Four charged spinless bosons on a sphere around a monopole

Four charged spinless bosons move on a continuous sphere of radius R = 0.5 bohr, pierced evenly by three flux quanta (all Landau levels, no Zeeman term). In units of R and ħ²/mR², and with kinetic momenta π, H = Σ½πᵢ² + ΣV over six pairs, with V = 0.5/r along the chord r. E is the lowest level with L = 3.

Bounds are rounded outwards (lower ones down, upper ones up). Gaps come from the printed numbers.

Shells l = 3/2, 5/2, 7/2, 9/2, … have energies 0.75, 3.25, 6.75, 11.25, … This symmetry first occurs in the configuration (3/2)⁴, and has 1, 3, 4, 3, 4, 9, 1, … multiplets at kinetic energies 3, 5.5, 8, 9, 10.5, 11.5, 13, … So r ≤ 2 gives E ≥ 3 + 6 × 0.25 = 4.5.

In Legendre polynomials 1/r = ΣPₖ and r = 4/3 − (4/5)P₁ − (4/21)P₂ − (4/45)P₃ − … By exchange symmetry and angular momentum J, that state and the first of some other symmetries have these numbers of pairs.
pair | J | ⟨1/r⟩ = ⟨P₀⟩ + ⟨P₁⟩ + … | ⟨r⟩ | L = 3 | L = 2 | L = 4 | L = 0
(3/2)², symmetric | 1 | 1 − 11/25 + 1/25 + 3/175 = 108/175 | 176/105 | 3 | 18/5 | 11/5 | 21/5
(3/2)², symmetric | 3 | 1 + 9/25 + 1/25 + 1/1225 = 1716/1225 | 2288/2205 | 3 | 12/5 | 19/5 | 9/5
For L = 3, first order is 3 + 0.5 × (1.8514 + 4.2024), so E ≤ 6.027. Bazley's V ≥ Π(ΠV⁻¹Π)⁻¹Π, with Π projecting on this configuration, puts 1/⟨r⟩ for ⟨1/r⟩, giving 3 + 0.5 × (1.7898 + 2.8912) ≈ 5.341. The untouched levels start at 5.5, so E ≥ 5.340.

Projecting V + c on all products under a kinetic cut leaves the others above cut − 6c. For example 1/(V + 3.6) ≈ 0.247 − 0.0237P₁ − 0.0192P₂ − 0.0160P₃ − … Against Rayleigh–Ritz there, relative to the Coulomb shift 2.83:
cut | multiplets | c | lower | upper | gap | time
8 | 4 | 0.3 | 5.565 | 5.886 | 11% | 10 ms
10.5 | 11 | 0.7 | 5.662 | 5.860 | 7.0% | 30 ms
13.5 | 25 | 1.2 | 5.705 | 5.847 | 5.0% | 50 ms
16.5 | 51 | 1.7 | 5.730 | 5.840 | 3.9% | 0.12 s
21.5 | 106 | 2.6 | 5.749 | 5.836 | 3.1% | 0.30 s
28 | 224 | 3.6 | 5.763 | 5.833 | 2.5% | 1.3 s
At the last cut c = 0 would give 5.706. Altogether 5.763 ≤ E ≤ 5.833. In the trial state's main configurations, the projected (and trial) state has weight 0.960 (0.950) in (3/2)⁴, 0.035 (0.043) in (3/2)³(5/2), 0.003 (0.004) in (3/2)²(5/2)² and 0.001 (0.001) in (3/2)²(5/2)(7/2), and its pairs average P₁ ≈ −0.091 (−0.095), P₂ ≈ −0.005 (−0.011) and P₃ ≈ 0.004 (0.002).

The same method encloses those other symmetries' lowest levels.
symmetry | first in | first order | lowest level | against E
L = 2 | (3/2)⁴ | 3 + 0.5 × (2.2217 + 3.3620) ≈ 5.792 | [5.616, 5.698] | 0.065 to 0.217 below
L = 4 | (3/2)⁴ | 3 + 0.5 × (1.3577 + 5.3231) ≈ 6.340 | [6.01, 6.12] | 0.177 to 0.357 above
L = 0 | (3/2)⁴ | 3 + 0.5 × (2.5920 + 2.5215) ≈ 5.557 | [5.405, 5.457] | 0.306 to 0.428 below